Spin-3/2 Ising model on the lattice of corner-sharing octahedra, with J₁, J₂, h and D

The infinite lattice of corner-sharing octahedra consists of the integer points (x, y, z) with exactly one odd coordinate, with metric R² = x² + y² + z². Each site has a doubled spin S = ±1 or ±3, and H = Σ J SᵢSⱼ + Σ D Sᵢ² − Σ h Sᵢ, counting each pair once, with couplings labelled by symmetry class.

class | R² | example | pairs per site
1 | 2 | (1,0,0) to (0,1,0) | 4
2 | 4 | (0,1,0) to (2,1,0), ends share 2 class-1 neighbours | 2

Bound the ground-state energy per site, E₀, for (J₁, J₂, h, D) = (3, 1, 81, 1), (4, 3, 1, 7), (8, 4, 237, 19) and (8, 9, 148, 15).

With spatial averages M = ⟨S⟩, Q = ⟨S²⟩ and C = ⟨SᵢSⱼ⟩, the energy per site is E = 4J₁C₁ + 2J₂C₂ − hM + DQ. An inequality that holds in every state of a small cluster can be averaged over all the cluster's symmetry images. That makes it a linear constraint on these moments in any configuration, periodic or not. Below, a, b, c, … are the values on a cluster's sites, in order, and brackets give the classes of their pairs. Each step adds a constraint that the last optimum violates, and minimizes E again. The steps were picked from a wider search, with the final certificate known.

For (3, 1, 81, 1), E = −81M + Q + 12C₁ + 2C₂. Term by term, E ≥ −368 at the moments (M, Q, C₁, C₂) = (3, 1, −9, −9).
On the site a (1,0,0), ⟨(a−2)²⟩ = 4 − 4M + Q ≥ 1, as the sum is odd, so L₁ = 3 − 4M + Q ≥ 0. It was −8 at the last optimum; now linear programming gives E ≥ −360 at (3, 9, −9, −9).
On (1,0,0), (0,1,0) [in class 1], −3a − 3b + ab ≥ −9 in all 4² states, so L₂ = 9 − 6M + C₁ ≥ 0. It was −18; now E ≥ −144 at (3, 9, 9, −9).
On (0,1,0), (2,1,0) [in class 2], −3a − 3b + ab ≥ −9 in all 4² states, so L₃ = 9 − 6M + C₂ ≥ 0. It was −18; now E ≥ −125 at (0, 1, −9, −9).
On the square a (1,0,0), b (0,1,0), c (2,1,0), d (1,2,0) [ab, ac, bd, cd in class 1; ad, bc in 2], ⟨(a+b+c+d−7)²⟩ = 49 − 56M + 4Q + 8C₁ + 4C₂ ≥ 1, so L₄ = 12 − 14M + Q + 2C₁ + C₂ ≥ 0. It was −14; now E ≥ −453/4 at (9/4, 6, 9/2, 9/2).
On the sites of L₄, ⟨(a+b+c+d−9)²⟩ = 81 − 72M + 4Q + 8C₁ + 4C₂ ≥ 1, so L₅ = 20 − 18M + Q + 2C₁ + C₂ ≥ 0. It was −1; now E ≥ −113 at (2, 7, 3, 3).
The certificate is E + 113 = 10L₂ + L₃ + (3/4)L₄ + (1/4)L₅, in which no term is negative. From above, a search of periodic cells suggests S = −1 at (2,1,0), (2,3,0), (0,0,1), (1,2,2), (3,2,2), (0,0,3); otherwise S = +3, with periods (4,0,0), (0,4,0), (0,0,4) (24-site cell). Per cell SᵢSⱼ sums to 288 over 96 and 144 over 48 pairs, which matches the optimum, so E₀ = −113.
Relative to the ordering energy (a uniformly random configuration’s energy minus this one’s), 5 + 113 = 118, the gap went 216%, 209%, 26%, 10%, 0.21%, 0, and dropping one constraint reopens it to 32% (L₂), 1.7% (L₃), 5.1% (L₄) or 0.21% (L₅). For general couplings the multipliers are 4J₁ − 2D on L₂, 2J₂ − D on L₃, (24J₁ + 12J₂ − h)/4 on L₄ and (h + 4D − 24J₁ − 12J₂)/4 on L₅. Varying h alone, the proof holds for 80 ≤ h ≤ 84. Below 80 the structure is beaten by S = −3 at (2,1,0), (2,3,0), (0,0,1), (1,2,2), (3,2,2), (0,0,3); otherwise S = +3, with periods (4,0,0), (0,4,0), (0,0,4) (24-site cell), with moments (3/2, 9, 0, 0).

For (4, 3, 1, 7), E = −M + 7Q + 16C₁ + 6C₂. With L₁ to L₅, E ≥ −190 at (−1, 1, −9, −9).
On (1,0,0), (0,1,0), (0,0,1) [all pairs in class 1], (a+b+c)² ≥ 1 gives L₆ = −1 + 3Q + 6C₁ ≥ 0. It was −52; now E ≥ −181/3 at (0, 9, −13/3, −9).
On the sites of L₆, ab + ac + bc ≥ −9 in all 4³ states, so L₇ = 3 + C₁ ≥ 0. It was −4/3; now E ≥ −173/3 at (0, 19/3, −3, −9).
On the sites of L₄, ⟨(a+b+c+d−1)²⟩ = 1 − 8M + 4Q + 8C₁ + 4C₂ ≥ 1, so L₈ = −2M + Q + 2C₁ + C₂ ≥ 0. It was −26/3; now E ≥ −116/3 at (−3, 19/3, −3, −19/3).
On the sites of L₄, ⟨(a+b+c+d+1)²⟩ = 1 + 8M + 4Q + 8C₁ + 4C₂ ≥ 1, so L₉ = 2M + Q + 2C₁ + C₂ ≥ 0. It was −12; now E ≥ −17/3 at (0, 19/3, −3, −1/3).
The certificate is E + 17/3 = (1/3)L₆ + 2L₇ + (13/4)L₈ + (11/4)L₉. Take S = −1 at (0,0,1), (0,0,3); S = +1 at (0,0,−1), (0,2,1); S = −3 at (0,1,0), (0,3,0), (1,0,2), (1,2,2); otherwise S = +3, with periods (2,2,0), (2,−2,0), (2,0,4) (12-site cell). Per cell SᵢSⱼ sums to −144 over 48 and −8 over 24 pairs, which matches the optimum, so E₀ = −17/3.
Relative to the ordering energy, 35 + 17/3 = 122/3, the gap went 453%, 134%, 128%, 81%, 0, and dropping one constraint reopens it to 13% (L₆), 6.6% (L₇), 24% (L₈) or 81% (L₉). As Q = 19/3 + (1/3)L₆ − 2L₇, any configuration within ε of E₀ has 19/3 − ε ≤ Q ≤ 19/3 + ε.

For (8, 4, 237, 19), E = −237M + 19Q + 32C₁ + 8C₂. With L₁ to L₉, E ≥ −253 at (4/3, 7/3, −1, 19/3).
On the sites of L₂, (a+b−3)² ≥ 1 gives L₁₀ = 4 − 6M + Q + C₁ ≥ 0. It was −8/3; now E ≥ −243 at (2, 5, 3, 5).
On the sites of L₆, (a+b+c−6)² ≥ 1 gives L₁₁ = 35 − 36M + 3Q + 6C₁ ≥ 0. It was −4; now E ≥ −697/3 at (2, 5, 11/3, 11/3).
The certificate is E + 697/3 = 3L₁ + (15/4)L₄ + (17/4)L₅ + (8/3)L₁₁. Take S = +3 at (0,0,−1), (0,1,0), (0,3,0), (0,0,1), (1,0,2), (1,2,2); otherwise S = +1, with periods (2,2,0), (2,−2,0), (2,0,4) (12-site cell). Per cell SᵢSⱼ sums to 176 over 48 and 88 over 24 pairs, which matches the optimum, so E₀ = −697/3.
Relative to the ordering energy, 95 + 697/3 = 982/3, the gap went 6.3%, 3.3%, 0, and dropping one constraint reopens it to 1.2% (L₁), 1.9% (L₄), 0.87% (L₅) or 3.3% (L₁₁). The simpler choice of S = +3 where 2x + z ≡ 0 mod 4; otherwise S = +1 (6-site cell) has moments (5/3, 11/3, 7/3, 3), so the certificate's nonzero term is L₅ = 4/3, and it lies (17/4)·(4/3) = 17/3 above the lower bound.

For (8, 9, 148, 15), E = −148M + 15Q + 32C₁ + 18C₂. With L₁ to L₁₁, E ≥ −131 at (1, 9, −2, −3).
On the sites of L₄, ⟨(a+b+c+d−5)²⟩ = 25 − 40M + 4Q + 8C₁ + 4C₂ ≥ 1, so L₁₂ = 6 − 10M + Q + 2C₁ + C₂ ≥ 0. It was −2; now E ≥ −105 at (3/4, 9, −3/2, −9/2).
On the sites of L₄, ⟨(a+b+c+d−3)²⟩ = 9 − 24M + 4Q + 8C₁ + 4C₂ ≥ 1, so L₁₃ = 2 − 6M + Q + 2C₁ + C₂ ≥ 0. It was −1; now E ≥ −99 at (1, 9, −1, −3).
On the square a (1,0,0), b (0,1,0), c (2,1,0), d (1,2,0), add these lines, whose means follow the arrows:
  −3(a + b + c + d) → −12M
  ab + ac + bd + cd → 4C₁
  ad + bc → 2C₂
Over 4⁴ states the least sum is −18, so L₁₄ = 9 − 6M + 2C₁ + C₂ ≥ 0. It was −2; now E ≥ −97 at (1, 7, 0, −3).
The certificate is E + 97 = 2L₃ + 10L₁₂ + 5L₁₃ + L₁₄. Take S = −3 at (1,2,0), (3,2,0), (0,0,1), (2,1,2), (2,3,2), (0,0,3); S = +1 at (0,1,0), (0,3,0), (2,2,1), (1,0,2), (3,0,2), (2,2,3); otherwise S = +3, with periods (4,0,0), (0,4,0), (0,0,4) (24-site cell). Per cell SᵢSⱼ sums to 0 over 96 and −144 over 48 pairs, which matches the optimum, so E₀ = −97.
Relative to the ordering energy, 75 + 97 = 172, the gap went 20%, 4.7%, 1.2%, 0, and dropping one constraint reopens it to 7.0% (L₃), 5.8% (L₁₂), 2.9% (L₁₃) or 1.2% (L₁₄). For general couplings the multipliers are 2J₂ − 2J₁ on L₃, (h − 12J₂)/4 on L₁₂, (12J₂ − h + 4D)/4 on L₁₃ and 2J₁ − D on L₁₄. Varying h alone, the proof holds for 108 ≤ h ≤ 168. Above 168 the structure is beaten by S = −3 at (2,1,0), (2,3,0), (0,0,1), (1,2,2), (3,2,2), (0,0,3); otherwise S = +3, with periods (4,0,0), (0,4,0), (0,0,4) (24-site cell), with moments (3/2, 9, 0, 0).

The searches whose results were kept took 0.5 s.